Raising a lower bound a few Pauli strings at a time: 4 electrons in 4 orbitals of Si₅ as a straight chain with spacing 2.40 Å, in a state of higher spin

Si₅, as a straight chain with spacing 2.40 Å. It lies along z. We keep 4 electrons in 4 localized RHF/6-31G orbitals, and freeze the other 66. Filled in the mean field: 1 = πy(Si3–Si4–Si5), 2 = πx(Si3–Si4–Si5). Empty: 3 = πx*(Si4–Si5), 4 = πy*(Si4–Si5).

Here we take a higher spin than the mean field has, and keep the same orbitals and geometry.

With 3 up and 1 down electron there are 16 determinants, which fit in 4 qubits. Qubits 1 and 2 say which orbital has no up electron, as 00, 10, 01 or 11 for orbitals 1 to 4, and qubits 3 and 4 say which holds the down electron. In Pauli strings, with rounded coefficients in millihartree and without its constant or any very small terms, H is defined as this sum:
92 Z2 − 96 Z4 − 71 X1X2 + 10 X1X3 − 2 Z1Z3 − 7 X2X4 − 14 Z2Z4 − 74 X3X4 − 3 Y1Y2Z3 + 26 X1X2Z4 + 3 X1Z2X4 + 3 Z1Y3Y4 − 3 X2X3Z4 − 26 Z2X3X4 + 61 X1X2X3X4 + 2 X1Z2X3Z4 + 7 Y1Y2Y3Y4 − 10 Z1Z2Z3Z4

E₀ is the lowest eigenvalue of this H. Its energy is linear in the moments, the expectation values of Pauli strings. As H is real, we can take the state to be real, so that strings with an odd number of Y's have moment zero. Minimizing ⟨H⟩ over all values of the moments that meet a chosen set of necessary conditions is a semidefinite program, and gives a lower bound (the moment or sum-of-squares hierarchy, or bootstrap).

The conditions that we impose are:
- Box bounds: every moment is within ±1.
- The square O†O has ⟨O†O⟩ ≥ 0 for every real combination O of the operators in a chosen basis, so that their moment matrix ⟨A†B⟩ is positive semidefinite. The basis can hold 1 and any string, times i if it has an odd number of Y's. Products follow from X² = Y² = Z² = 1, XY = iZ, YZ = iX and ZX = iY. A moment enters the program when it first appears in H or in a condition, so a larger basis can bring new unknowns. So we test a candidate on the known part of its matrix, leaving out the operators whose products with it are new moments.

This H is small enough to diagonalize, so we do that first. To make a trial state, we take the main kets of the exact lowest state, and optimize and round their amplitudes. This trial state, which we don't normalize, gives an upper bound. Its kets give the qubits in order, with Z = 1 on 0 and Z = −1 on 1.
ψ = 50|1100⟩ − 50|0110⟩ + 7|1001⟩ − 7|0011⟩ − 6|0101⟩ + 6|1111⟩ + 5|0000⟩ − 5|1010⟩
Its energy is U ≈ −208.731. By the gap we mean U minus the lower bound, and by a gain or loss a rise or fall of the lower bound. We also use E₀ to judge our progress and decide when to stop.

We start with these operators in the basis:
Basis: 1
The bound is then −510.

At each step we look for single operators or small groups that would rule out the current minimizer, and shortlist them, mainly by cheap estimates that use ψ. We try each candidate by solving again, and keep the one that raises the bound most per operator. Those that we show or work through are picked afterwards: the winner, and a sample that favours large gains and violations. Choices are made before rounding, and ties or very near ties are broken arbitrarily. Gains, losses and computed bounds follow from the rounded gaps, so a very small gain or loss shows as zero. Moments, matrix entries, weights and other diagnostics are each rounded from unrounded values, so they can disagree in the last digits, or show as zero when small. Numbers are computed in floating point unless they are called proved. Proved bounds are rounded outwards, and the windows between them come from the printed numbers. By the minimizer we mean the optimal moments, taken near their analytic centre if they aren't unique.

The dual solution is a certificate: it writes ⟨H⟩ as the bound plus nonnegative terms, such as weighted squares. A term's slack is its value in ψ, so the slacks add up to the gap and show where the bound, or ψ, falls short. In a tight certificate, an operator's square can therefore have a large weight only if the operator nearly annihilates ψ. A certificate's split into squares isn't unique, so squares that we quote in different places can come from different splits.

Step 1. The gap is 301. We try 22 candidates, and show 11.
Terms with most slack, taking at most one from each block: 71(1 − ⟨X1X2⟩) has 60; 74(1 − ⟨X3X4⟩) has 59; 61(1 + ⟨X1X2X3X4⟩) has 46.
(a) The minimizer has ⟨Z2X3X4⟩ = 1 (−0.26 in ψ; coefficient −26 in ⟨H⟩, counting every term with this moment), ⟨X3X4⟩ = 1 (0.20 in ψ; coefficient −74 in ⟨H⟩), ⟨X1X2⟩ = 1 (0.16 in ψ; coefficient −71 in ⟨H⟩), ⟨Z2⟩ = −1 and ⟨X1X2X3X4⟩ = −1. For O = X3X4 − 0.8 Z2 + 0.8 X1X2 − 1,
⟨O†O⟩ = 3.28 − 1.6⟨Z2X3X4⟩ + 1.6⟨X1X2X3X4⟩ − 2⟨X3X4⟩ + 1.6⟨Z2⟩ − 1.6⟨X1X2⟩ = 3.28 − 1.60 − 1.60 − 2.00 − 1.60 − 1.60 = −5.12, against 1.1 in ψ.
Adding Z2, X1X2 and X3X4 would constrain ⟨X1X2⟩, ⟨X3X4⟩, ⟨X1X2X3X4⟩, ⟨Z2X3X4⟩ and ⟨Z2⟩, whose box-bound terms have slack 60 + 59 + 46 + 33 + 5 = 203. They gain 153, though none of them helps alone.
(b) For O = Z2 − iX1Y2 − Z2X3X4,
⟨O†O⟩ = 3 − 2⟨X1X2⟩ − 2⟨X3X4⟩ + 2⟨X1X2X3X4⟩ = 3.00 − 2.00 − 2.00 − 2.00 = −3.00, against 1.8 in ψ.
Adding Z2, iX1Y2 and Z2X3X4 would constrain ⟨X1X2⟩, ⟨X3X4⟩, ⟨X1X2X3X4⟩, ⟨Z2X3X4⟩ and ⟨Z2⟩, whose box-bound terms have slack 60 + 59 + 46 + 33 + 5 = 203. They gain 153, though none of them helps alone.
Gains from other candidates: Z2, Z4 and X1X2 → 111; Z2, Z4 and Z2Z4 → 28; Z2, Z4 and X3X4 → 113; Z2, iX1Y2 and X3X4 → 92; Z2 and X3X4 → 52; Z2, X3X4 and Z2X3X4 → 52; Z2, X3X4 and X1X2X3X4 → 146; Z2, Z2X3X4 and X1X2X3X4 → 89; Z2, Z2X3X4 and iX1Y2X3X4 → 146.
We keep Z2, X1X2 and X3X4. To see why Z2 and the constant go together, note that Z2|1100⟩ = −|1100⟩. So this ket of ψ is annihilated by Z2 + 1. Its square averages to 0.11 in ψ, against 1.0 for Z2 alone. The new certificate has Z2 in the square of Z2 − 0.4 X1X2 − 0.35 X3X4 + 1.24, with weight 37, and its cross terms with Z2 supply all of the coefficient −26 of ⟨Z2X3X4⟩ in ⟨H⟩.

Step 2. The gap is 147.6. We try 40 candidates, and show 8.
(a) The minimizer has ⟨Z2Z4⟩ = 1 (−0.95 in ψ), ⟨Z2⟩ = −0.99 and ⟨Z4⟩ = 1. For O = Z2 − Z4 + 1,
⟨O†O⟩ = 3 − 2⟨Z2Z4⟩ + 2⟨Z2⟩ − 2⟨Z4⟩ = 3.00 − 2.00 − 1.98 − 2.00 = −2.98, against 1.2 in ψ.
Adding Z4 would constrain ⟨X1X2Z4⟩, ⟨Z2Z4⟩ and ⟨Z4⟩, whose box-bound terms have slack 32 + 27 + 6 = 65. It gains 69.0.
(b) For O = Z2 − Z2Z4 + 1,
⟨O†O⟩ = 3 − 2⟨Z4⟩ + 2⟨Z2⟩ − 2⟨Z2Z4⟩ = 3.00 − 2.00 − 1.98 − 2.00 = −2.98, against 1.2 in ψ.
Adding Z2Z4 would constrain ⟨Z2Z4⟩ and ⟨Z4⟩, whose box-bound terms have slack 27 + 6 = 33. It gains 40.7.
Gains from other candidates: X1X4 → 4.9; X2X4 → 6.0; X2X3Z4 → 2.9; X1X2X3X4 → 29.6; Y1Y2Z3Z4 → 1.6; Z1Z2Y3Y4 → 4.9.
We keep Z4. Note that Z4|1100⟩ = |1100⟩. So this ket of ψ is annihilated by Z4 − 1. Its square averages to 0.13 in ψ, against 1.0 for Z4 alone. The new certificate has Z4 in the square of Z4 + 0.45 X3X4 + 0.34 X1X2 − 1.27 + …, with weight 38, and its cross terms with Z4 supply all of the coefficient 26 of ⟨X1X2Z4⟩ in ⟨H⟩.

In tables, O combines the new operators, and perhaps some already in the basis, so that its square has a negative average at the minimizer.

Step 3. The gap is 78.6. We try 39 candidates, and show 9.
The off-diagonal moments that lower the minimizer's energy most, relative to ψ, are ⟨X1X2X3X4⟩ = −0.97 (−0.25 in ψ; coefficient 61 in ⟨H⟩), ⟨X2X4⟩ = 1 (0.25 in ψ; coefficient −7 in ⟨H⟩) and ⟨Y1Y2Y3Y4⟩ = −1 (−0.25 in ψ; coefficient 7 in ⟨H⟩).
The minimizer has ⟨Z1Z3⟩ = 1 (−0.95 in ψ) and ⟨Y1Y2Z3⟩ = 1 (−0.22 in ψ; coefficient −3 in ⟨H⟩). For O = iY1X2Z3 + 0.7 Z2 + 0.7 X1X2,
⟨O†O⟩ = 1.98 − 1.4⟨Y1Y2Z3⟩ − 1.4⟨Z1Z3⟩ = 1.98 − 1.40 − 1.40 = −0.82, against 3.6 in ψ.
Adding iY1X2Z3 would bring in the new moment ⟨Y1X2Y3X4⟩, and constrain ⟨Z1Z3⟩ and ⟨Y1Y2Z3⟩, whose box-bound terms have slack 4 + 4 = 8. It gains 3.5.
Other candidates:
add | O | ⟨O†O⟩ | in ψ | gain
iX1Y2 | X1X2 − 0.7 iX1Y2 + 0.7 X3X4 | −0.78 | 0.32 | 28.5
X2X4 | Z2 − X2X4 + 1.4 | −1.6 | 0.63 | 6.8
Z1Z2Z3 | Z2 + Z4 − Z1Z2Z3 | −2.9 | 1.0 | 7.6
X1X3Z4 | Z2 + Z4 + X1X3Z4 | −2.9 | 1.0 | 7.6
iZ1Y3X4, iZ2X3Y4 | X3X4 + iZ1Y3X4 − iZ2X3Y4 | −2.9 | 1.0 | 8.1
iZ1Y3X4, iZ2X3Y4, iY1Y2Y3X4 | X3X4 + 0.9 iZ1Y3X4 − 0.9 iZ2X3Y4 + 0.5 iY1Y2Y3X4 | −3.3 | 1.5 | 22.7
X1X2X3X4 | Z2 + X1X2X3X4 + 1.4 | −1.6 | 0.63 | 40.5
iY1X2Y3Y4 | iY1X2Y3Y4 − 0.7 Z2 − 0.7 X1X2 | −0.82 | 2.0 | 9.3
We keep X1X2X3X4.

Step 4. The gap is 38.1. We try 47 candidates, and show 14.
Terms with most slack: 7.0(1 − ⟨X2X4⟩) has 5; 7.0(1 + ⟨Y1Y2Y3Y4⟩) has 5; the square of Z2 − 0.98 Z4 − 0.65 X3X4 + 2.17 + … with weight 22 has 4.1.
(a) The minimizer has ⟨Z1Z3⟩ = 1 (−0.95 in ψ), ⟨Z2Z4⟩ = −1.00 and ⟨Z1Z2Z3Z4⟩ = 1. For O = Z2 + Z4 − Z1Z3Z4,
⟨O†O⟩ = 3 + 2⟨Z2Z4⟩ − 2⟨Z1Z2Z3Z4⟩ − 2⟨Z1Z3⟩ = 3.00 − 2.00 − 2.00 − 2.00 = −3.00, against 1.0 in ψ.
Adding Z1Z3Z4 would bring in the new moment ⟨Z1Z3Z4⟩, and constrain ⟨Z1Z3⟩ and ⟨Z1Y3Y4⟩, whose box-bound terms have slack 3.9 + 3.8 = 7.7. It gains 6.5.
(b) The minimizer has ⟨Y1Y2Z3⟩ = 1 (−0.22 in ψ; coefficient −3 in ⟨H⟩). For O = iY1X2Z3 + 0.7 Z2 + 0.7 X1X2,
⟨O†O⟩ = 1.98 − 1.4⟨Y1Y2Z3⟩ − 1.4⟨Z1Z3⟩ = 1.98 − 1.40 − 1.40 = −0.82, against 3.6 in ψ.
Adding iY1X2Z3 would bring in the new moment ⟨Y1X2Y3X4⟩, and constrain ⟨Z1Z3⟩ and ⟨Y1Y2Z3⟩, whose box-bound terms have slack 3.9 + 3.7 = 7.6. It gains 2.9.
Gains from other candidates: X1X4 → 7.2; X1X4, X1Z2X3 and X1X3Z4 → 13.7; iX1Y4 → 0.3; Y2Y4 → 0.1; X1Z2X3 → 6.5; Z1Z2Z3, Z1Z3Z4 and Y1Y2Z3Z4 → 13.7; X1X2Z4 → 2.8; X1X3Z4 → 6.4; Z1Y3Y4 → 2.0; iZ2X3Y4 → 2.1; X1Z2X3Z4 → 0.1; Y1Y2Z3Z4 → 7.2.
We keep X1X4. Note that X1X4|0110⟩ = X3X4|1100⟩. These kets have amplitudes −50 and 50 in ψ, so they cancel in X1X4 + X3X4. Its square averages to 0 in ψ, against 1.0 for X1X4 alone. The new certificate has X1X4 in the square of X1X4 + 0.76 X3X4 − 0.53 X1X2 + 0.23 Z2 + …, with weight 6.5, and its cross terms with X1X4 supply all of the coefficient 10 of ⟨X1X3⟩ in ⟨H⟩.

Step 5. The gap is 30.9. We try 50 candidates, and show 8.
(a) The minimizer has ⟨X2X3Z4⟩ = 1 (−0.22 in ψ; coefficient −3 in ⟨H⟩), ⟨Z4⟩ = 0.92 and ⟨X2X3⟩ = −0.02. For O = iX1Y4 + 0.7 X1X4 + 0.7 X1X2X3X4,
⟨O†O⟩ = 1.98 − 1.4⟨Z4⟩ − 1.4⟨X2X3Z4⟩ + 0.98⟨X2X3⟩ = 1.98 − 1.29 − 1.40 − 0.02 = −0.73, against 0.83 in ψ.
Adding iX1Y4 would bring in the new moment ⟨X1X3Z4⟩, and constrain ⟨X2X3Z4⟩, whose box-bound term has slack 3.7. It gains 6.8.
(b) The minimizer has ⟨Z2X3X4⟩ = 0.03 (−0.26 in ψ; coefficient −26 in ⟨H⟩), ⟨Z2⟩ = −0.92 and ⟨X3X4⟩ = 0.20. For O = Z2 − X3X4 − Z2X3X4 + 1,
⟨O†O⟩ = 4 − 4⟨Z2X3X4⟩ − 4⟨X3X4⟩ + 4⟨Z2⟩ = 4.00 − 0.12 − 0.80 − 3.68 = −0.60, against 0.44 in ψ.
Adding Z2X3X4 would bring in the new moment ⟨X1Z2X3⟩. It gains 3.9.
Gains from other candidates: X1X3 → 0.1; Z1Z2Z3 → 6.8; iX1Y2Z4 and Y1Y2Z3Z4 → 13.0; X1X3Z4 → 6.1; Z1Z3Z4 → 6.2; Y1Y2Z3Z4 → 6.6.
We keep iX1Y4. Note that iX1Y4|1100⟩ = −X1X4|1100⟩. So this ket of ψ is annihilated by iX1Y4 + X1X4. Its square averages to 0.13 in ψ, against 1.0 for iX1Y4 alone. The new certificate has iX1Y4 in the square of X1X4 + 0.95 Z2 + 0.71 iX1Y4 + 0.25 X1X2X3X4 + 1.4 + …, with weight 8.5, and its cross terms with iX1Y4 supply all of the coefficient −3 of ⟨X2X3Z4⟩ in ⟨H⟩.

Step 6. The gap is 24.05. We try 50 candidates, and show 6.
Terms with most slack: 7.0(1 + ⟨Y1Y2Y3Y4⟩) has 5; 2.0(1 − ⟨Z1Z3⟩) has 3.9; 2.0(1 + ⟨X1Z2X3Z4⟩) has 3.9.
Off the diagonal, the energy is lowered most by ⟨X1X2Z4⟩ = −0.05 (0.22 in ψ; coefficient 26 in ⟨H⟩), ⟨Y1Y2Y3Y4⟩ = −1 (−0.25 in ψ; coefficient 7 in ⟨H⟩), ⟨X1Z2X3Z4⟩ = −1 (0.95 in ψ; coefficient 2 in ⟨H⟩) and ⟨Z1Y3Y4⟩ = −1 (0.26 in ψ; coefficient 3 in ⟨H⟩).
add | O | ⟨O†O⟩ | in ψ | gain
Y2Y4 | X1X2X3X4 − 0.9 Y2Y4 − 0.5 iX1Y4 | −0.36 | 3.6 | 0.78
iY1X2Z3 | iY1X2Z3 + 0.7 Z2 + 0.7 X1X2 | −0.82 | 3.6 | 3.72
iX1Y2Z4, iY1Y2Y3X4, Y1Y2Z3Z4 | iX1Y2Z4 − 0.9 X1X2 − 0.9 Y1Y2Z3Z4 − 0.5 iY1Y2Y3X4 | −3.3 | 1.5 | 18.67
Z1Z3Z4 | Z2 + Z4 − Z1Z3Z4 | −3.0 | 1.0 | 7.22
Y1Y2Z3Z4 | Y1Y2Z3Z4 − 0.6 Z4 + 0.5 X1X2 − 0.5 X3X4 | −1.2 | 0.87 | 7.70
Z1Y2Y3Z4 | X1X4 + 0.7 iX1Y4 − 0.7 Z1Y2Y3Z4 | −0.68 | 0.33 | 3.77
We keep Y1Y2Z3Z4. Note that Y1Y2Z3Z4|1100⟩ = −X1X2|1100⟩. So this ket of ψ is annihilated by Y1Y2Z3Z4 + X1X2. Its square averages to 0 in ψ, against 1.0 for Y1Y2Z3Z4 alone. The new certificate has Y1Y2Z3Z4 in the square of Y1Y2Z3Z4 + 0.77 X1X2 − 0.54 X3X4 + 0.34 iX1Y4 + …, with weight 6.5, and its cross terms with Y1Y2Z3Z4 supply all of the coefficient 7 of ⟨Y1Y2Y3Y4⟩ in ⟨H⟩.

Step 7. The gap is 16.35. We try 50 candidates, and show 10.
Off the diagonal, the energy is lowered most by ⟨X1X2Z4⟩ = −0.17 (0.22 in ψ; coefficient 26 in ⟨H⟩), ⟨Z2X3X4⟩ = −0.05 (−0.26 in ψ; coefficient −26 in ⟨H⟩), ⟨X1Z2X3Z4⟩ = −1 (0.95 in ψ; coefficient 2 in ⟨H⟩) and ⟨Z1Y3Y4⟩ = −1 (0.26 in ψ; coefficient 3 in ⟨H⟩).
add | O | ⟨O†O⟩ | in ψ | gain
iX2Y4, Y2Y4, iX1Y2X3X4 | iX2Y4 + Y2Y4 − X1X2X3X4 + iX1Y2X3X4 | −6.4 | 0.30 | 10.19
Y1Y2Z3 | Y1Y2Z3Z4 − 0.9 Y1Y2Z3 − 0.7 Z4 − 0.6 X3X4 + 0.8 | −0.38 | 0.26 | 3.54
iZ1X2Y3 | Y1Y2Z3Z4 + 0.9 iZ1X2Y3 − 0.5 Z4 + 0.3 X1X2X3X4 + 0.5 | −0.19 | 3.5 | 0.24
iX1Y2Z4 | X1X2 − iX1Y2Z4 + Y1Y2Z3Z4 | −2.8 | 1.0 | 7.61
X1X3Z4 | Z2 + Z4 + X1X3Z4 | −2.7 | 1.0 | 5.00
Z1Y3Y4 | Z2 + Z1Y3Y4 + 1.3 | −1.9 | 1.5 | 2.96
Z1Z3Z4 | Z2 + Z4 − Z1Z3Z4 | −2.8 | 1.0 | 6.55
Z2X3X4 | Z2X3X4 − 0.9 iX1Y4 + 0.9 X3X4 | −2.0 | 1.1 | 7.47
iY1X2Z3Z4 | iY1X2Z3Z4 + 0.8 X1X2X3X4 + 0.8 Y1Y2Z3Z4 | −1.2 | 0.92 | 6.14
Y1Y2Y3Y4 | Y1Y2Y3Y4 + 0.9 Z2 − 0.6 X1X2X3X4 + 1.1 | −0.33 | 0.10 | 0.54
We keep iX1Y2Z4. The new certificate has iX1Y2Z4 in the square of X1X2 − 0.8 iX1Y2Z4 − 0.31 Z2 − 1.07 + …, with weight 12, and its cross terms with iX1Y2Z4 supply 5.8 of the coefficient 26 of ⟨X1X2Z4⟩ in ⟨H⟩.

Step 8. The gap is 8.74. We try 50 candidates, and show 8.
Terms with most slack: 2.0(1 + ⟨X1Z2X3Z4⟩) has 3.9; 3.0(1 + ⟨Z1Y3Y4⟩) has 3.8.
Off the diagonal, the energy is lowered most by ⟨Z2X3X4⟩ = −0.06 (−0.26 in ψ; coefficient −26 in ⟨H⟩), ⟨X1Z2X3Z4⟩ = −1 (0.95 in ψ; coefficient 2 in ⟨H⟩) and ⟨Z1Y3Y4⟩ = −1 (0.26 in ψ; coefficient 3 in ⟨H⟩).
add | O | ⟨O†O⟩ | in ψ | gain
X1X3 | X1X4 + 0.7 iX1Y4 − 0.3 X1X2 − 0.3 X1X3 + 0.2 X3X4 + 0.12 X1X2X3X4 | −0.027 | 0.0082 | 0.40
iX2Y4, iX1Y2X3X4 | iX1Y2X3X4 + 0.9 iX2Y4 − 0.9 X1X2X3X4 | −1.9 | 1.1 | 8.17
iX1Z2Y4 | X3X4 − iX1Z2Y4 + 0.9 X1X4 | −2.4 | 1.2 | 3.18
X1X3Z4 | Z2 + X1X3Z4 + 0.9 Z4 | −2.4 | 1.2 | 3.23
iZ1Y3X4 | Z4 − iZ1Y3X4 + 0.7 X3X4 − 0.7 | −1.8 | 0.65 | 4.05
Z2X3X4 | Z2X3X4 − 0.9 iX1Y4 + 0.9 X3X4 | −1.9 | 1.1 | 4.88
iX1Y2X3X4 | iX1Y2X3X4 − 0.8 Y1Y2Z3Z4 − 0.7 X1X2X3X4 | −1.0 | 1.0 | 4.20
iY1X2Z3Z4 | iY1X2Z3Z4 + 0.8 X1X2X3X4 + 0.7 Y1Y2Z3Z4 | −1.0 | 1.0 | 4.50
We keep Z2X3X4.

Step 9. The gap is 3.86. We try 50 candidates, and show 9.
Terms with most slack: 3.0(1 + ⟨Z1Y3Y4⟩) has 3.8.
(a) The minimizer has ⟨Z1Y3Y4⟩ = −1 (0.26 in ψ; coefficient 3 in ⟨H⟩), ⟨Z1Z3⟩ = −0.95, ⟨Z2Z4⟩ = −0.95 and ⟨Z2X3X4⟩ = −0.29. For O = Z4 − iZ1Y3X4 + 0.7 Z2 + 0.7 X3X4,
⟨O†O⟩ = 2.98 + 2⟨Z1Y3Y4⟩ + 1.4⟨Z2Z4⟩ + 1.4⟨Z1Z3⟩ + 0.98⟨Z2X3X4⟩ = 2.98 − 2.00 − 1.33 − 1.33 − 0.28 = −1.96, against 0.57 in ψ.
Adding iZ1Y3X4 would bring in 4 new moments, and constrain ⟨Z1Y3Y4⟩, whose box-bound term has slack 3.77. It gains 3.83.
(b) The minimizer has ⟨Z1Z2Z3Z4⟩ = 1.00. For O = Z1Z3Z4 − 0.8 Z2 − 0.8 X3X4,
⟨O†O⟩ = 2.28 − 1.6⟨Z1Z2Z3Z4⟩ + 1.6⟨Z1Y3Y4⟩ + 1.28⟨Z2X3X4⟩ = 2.28 − 1.60 − 1.60 − 0.37 = −1.29, against 0.76 in ψ.
Adding Z1Z3Z4 would bring in the new moments ⟨Y1Z3Y4⟩ and ⟨Z1Z3Z4⟩, and constrain ⟨Z1Y3Y4⟩, whose box-bound term has slack 3.77. It gains 3.83.
Gains from other candidates: Z2Z4 and iZ1Z2Y3X4 → 3.83; Z1Z2Z3 and iZ2X3Y4 → 3.83; Y1Y3Z4 → 2.07; Z1Y3Y4 → 3.83; iX1Y2X3X4 → 3.47; iY1X2Z3Z4 → 3.83; Z1Z2Z3Z4 → 3.83.
We keep iZ1Y3X4.

With 11 operators added, the bound is −208.759 and the gap is 0.028. We stop here, because little is left to gain in this way.

Putting every allowed operator into the basis would leave a gap of 0.028.

To see which of the first 8 choices still matter, we take each out of the final basis in turn:
operators | gain when added | loss if removed now
Z2, X1X2, X3X4 | 153 | 228.1
Z4 | 69.0 | 64.2
X1X2X3X4 | 40.5 | 26.95
X1X4 | 7.2 | 14.78
iX1Y4 | 6.8 | 9.20
Y1Y2Z3Z4 | 7.70 | 10.32
iX1Y2Z4 | 7.61 | 6.85
Z2X3X4 | 4.88 | 4.66

For a proof in whole numbers, we take the conditions that we chose, and leave out operators or split blocks wherever that loses little. We then search for whole numbers near their sum-of-squares certificate for 20⟨H⟩, by lattice reduction and simulated annealing. Each Gram matrix W below is given by its lower triangle. It is positive semidefinite, since in Gaussian elimination every pivot is positive, and so Σ W_AB ⟨A†B⟩ ≥ 0.

1: 1736
Z2: 779 405
Z4: −748 −278 394
X3X4: −536 −173 310 376
X1X2: −521 −304 141 38 333
X1X4: 0 30 88 100 −70 308
X1X2X3X4: 572 259 −243 −189 −180 0 193
iX1Y4: 98 45 0 0 −42 212 30 172
Z2X3X4: −87 −24 48 141 −9 0 −43 −20 98
iX1Y2Z4: 191 119 −49 4 −138 0 67 −12 16 68
Y1Y2Z3Z4: 0 −31 −30 −71 88 0 0 19 −39 −41 58
iZ1Y3X4: 45 9 −30 −21 0 0 15 0 0 −1 4 11
Pivots: 1736, 55, 12, 122, 71, 5.8, 1.1, 3.6, 3.3, 0.88, 0.02, 0.009

Subtract the averages of all these from 20⟨H⟩. For example, these coefficients of 20⟨H⟩ split as follows:
⟨X1X2⟩: −1420 = −1420 (Gram matrices)
⟨X1X3⟩: 200 = 200 (Gram matrices)
⟨X2X4⟩: −140 = −140 (Gram matrices)
⟨X3X4⟩: −1480 = −1480 (Gram matrices)
⟨X1X2Z4⟩: 520 = 520 (Gram matrices)
⟨X1Z2X4⟩: 60 = 60 (Gram matrices)
⟨Z2X3X4⟩: −520 = −520 (Gram matrices)
⟨X1X2X3X4⟩: 1220 = 1220 (Gram matrices)
⟨X1Z2X3Z4⟩: 40 = 40 (Gram matrices)
⟨Y1Y2Y3Y4⟩: 140 = 140 (Gram matrices)
The remainder is −4152 − 24⟨Z1Z2Z3Z4⟩, which by the box bounds is at least −4176.
So E₀ ≥ −4176/20. The computed bound was −208.759, so this shorter proof gives up 0.041.

With the trial state, we have proved −208.800 ≤ E₀ ≤ −208.731, a window of 0.069. Our earlier diagonalization gave E₀ ≈ −208.759, so the lower bound is off by 0.041 and the upper by 0.028.